Sturmian bounds for He₆H₈¹⁹⁺ as an octahedron with a larger concentric cube

Nuclei 1–6 (charge 2) are 0.64 from the origin along ±x, ±y and ±z; nuclei 7–14 (charge 1) are 0.96 from the origin along (±1,±1,±1). They are held fixed. An electron in ℝ³, at distances r₁, …, r₁₄ from them, has H = −½Δ − 2/r₁ − … − 2/r₆ − 1/r₇ − … − 1/r₁₄ in atomic units. We enclose its ground energy E.

Bounds are rounded outwards (lower ones down, upper ones up), and the ratios Mv/v up for E's lower bound and down for its upper one. Gaps and percentages of −E come from the printed bounds.

The point group Oh makes the sites within {1–6} and {7–14} equivalent. The table gives the distances Rᵢⱼ, the potential of the other charges Zⱼ, and ⟨H⟩ (rounded up) in each nucleus's own 1s orbital. Distances, overlaps and matrices are shown rounded, but used unrounded.
site | to 1–6 | to 7–14 | Σ Zⱼ/Rᵢⱼ | 1s energy
1 | 0.905 (×4), 1.28 | 0.789 (×4), 1.43 (×4) | 18.3 | −18.9
7 | 0.789 (×3), 1.43 (×3) | 1.11 (×3), 1.57 (×3), 1.92 | 17.0 | −13.1
Site 1 gives E ≤ −18.9, and merging all 20 units of charge gives E ≥ −200.

In the inner product of −½Δ + k²/2, k/rᵢ = Σₙ Pᵢₙ/n, where Pᵢₙ projects on the n² Sturmians of shell n about site i (hydrogen orbitals, all with exponent k). So H ≥ −k²/2 exactly when K = Σ ZᵢPᵢₙ/n is at most k (Birman–Schwinger). Past shell N, replacing 1/n by 1/(N+1) raises K and gives a lower bound on E, while replacing it by 0 gives an upper bound. As Σₙ Pᵢₙ = 1, either leaves a finite matrix.

For N = 1, K ≤ 10 + ½Σ ZᵢPᵢ₁, and that sum's nonzero eigenvalues are those of Mᵢⱼ = S(Rᵢⱼ)Zⱼ, with the overlap S(R) = (1+kR)e^(−kR). For a positive v, the top one lies between the least and greatest (Mv)ᵢ/vᵢ (Collatz–Wielandt). At k = 11.2, S(0.789) = 0.0014 and the rest are under 0.0005. With v = 1 the greatest ratio is 2.010. So K ≤ 10 + 2.010/2 ≤ 11.2, and E ≥ −62.72.
For the upper bound, K ≥ Σ ZᵢPᵢ₁. At k = 3.7, S(0.789) = 0.212, S(0.905) = 0.153, S(1.11) = 0.084, S(1.28) = 0.050, S(1.43) = 0.032, S(1.57) = 0.021 and S(1.92) = 0.0067. Here are M, with its columns summed over equivalent sites, and a v:
M | 1–6 | 7–14 | v | Mv/v
1 | 3.323 | 0.975 | 2 | 3.809
7 | 1.462 | 1.322 | 1 | 4.245
So K reaches 3.809 ≥ 3.7, and E ≤ −6.845.

For N = 2, K ≤ 20/3 + Σ Zᵢ(2Pᵢ₁/3 + Pᵢ₂/6). The ground state is positive, hence symmetric, which leaves 6 functions: the 1s, the 2s and the 2p that points away from the centroid, each summed over equivalent sites and divided by the root of their number. With w = kR, overlaps along a bond are e^(−w) times −2w²/3 (1s, 2s), 1+w−2w²/3+w³/3 (2s, 2s), 2w(1+w)/3 (1s, facing 2p), w(1+w−w²)/3 (2s, facing 2p), 1+w−w³/3 (parallel 2pσ) and 1+w+w²/3 (2pπ). At k = 8.1, let G be the Gram matrix, and d be 8.1 − 20/3 divided by 2Zᵢ/3 or Zᵢ/6. Then G ≤ diag(d) proves K ≤ k.
G | 1s on 1–6 | 2s on 1–6 | 2p on 1–6 | 1s on 7–14 | 2s on 7–14 | 2p on 7–14 | d
1s on 1–6 | 1.022 | −0.096 | −0.078 | 0.043 | −0.162 | −0.140 | 1.075
2s on 1–6 | −0.096 | 1.282 | 0.216 | −0.162 | 0.405 | 0.325 | 4.3
2p on 1–6 | −0.078 | 0.216 | 1.207 | −0.023 | 0.058 | 0.132 | 4.3
1s on 7–14 | 0.043 | −0.162 | −0.023 | 1.004 | −0.021 | −0.014 | 2.15
2s on 7–14 | −0.162 | 0.405 | 0.058 | −0.021 | 1.080 | 0.051 | 8.6
2p on 7–14 | −0.140 | 0.325 | 0.132 | −0.014 | 0.051 | 1.043 | 8.6
diag(d) − G has the positive pivots 0.0528, 2.84, 2.93, 1.09, 6.76 and 6.90, so E ≥ −32.805.

More shells, with k tuned, give these bounds in interval arithmetic. Only functions invariant under Oh are needed, as the ground state is positive.
N | functions | tail 20/(N+1) | lower | upper | gap/(−E) | time
1 | 2 | 10 | −60.6 | −7.1 | 234% | 10 ms
2 | 6 | 20/3 | −32.5 | −12.2 | 89% | 20 ms
3 | 12 | 5 | −24.7 | −17.0 | 34% | 10 ms
4 | 21 | 4 | −23.3 | −20.5 | 12% | 20 ms
6 | 51 | 20/7 | −22.96 | −22.72 | 1.0% | 30 ms
8 | 100 | 20/9 | −22.921 | −22.854 | 0.29% | 40 ms
12 | 274 | 20/13 | −22.905 | −22.886 | 0.083% | 0.1 s
16 | 581 | 20/17 | −22.9011 | −22.8935 | 0.033% | 0.5 s
20 | 1058 | 20/21 | −22.8998 | −22.8957 | 0.018% | 2.7 s
From N = 12 to 20 the gap falls like N^−3.0. The upper bound passes site 1's −18.9 by N = 4. An uncertified Ritz calculation in 692 Gaussians gives −22.8980.

A cut only misprices the weight beyond it. Here, uncertified, are the N = 20 trial state's weights ⟨Pᵢₙ⟩ in percent, the Gaussians' ⟨1/rᵢ⟩ = −∂E/∂Zᵢ, and the same derivative of the N = 2 lower bound.
site | n=1 | 2 | 3 | 4 | 5 | 6 | n>6 | ⟨1/rᵢ⟩ | at N=2
1 | 8.5 | 21.0 | 32.1 | 26.6 | 9.4 | 1.2 | 1.2 | 1.48 | 3.42
7 | 1.1 | 7.1 | 21.5 | 32.1 | 24.1 | 10.1 | 4.0 | 1.03 | 2.56
So ⟨−½Δ⟩ ≈ −22.90 + 12×1.48 + 8×1.03 ≈ 3.1. Cutting only some sites from 16 shells to 2 drops the lower bound from −22.91 to −26.01 for {7–14} (14% of −E) and −25.49 for {1–6} (11%).

Multiplying every length by t, at N = 16, with the nuclear repulsion U ≥ 177.4/t:
t | E | gap/(−E) | E + U at least
0.25 | [−67.9891, −67.9832] | 0.0087% | 641
0.5 | [−40.6911, −40.6854] | 0.014% | 314
0.75 | [−29.2435, −29.2371] | 0.022% | 207
1 | [−22.9011, −22.8935] | 0.033% | 154
1.25 | [−18.8590, −18.8499] | 0.048% | 123
1.5 | [−16.055, −16.043] | 0.075% | 102
2 | [−12.416, −12.398] | 0.15% | 76.2
E rises with t (Lieb–Simon), so each row's lower bound holds out to the next, starting from −200 at t = 0. That keeps E + U above He⁺'s −2 for all t ≤ 2.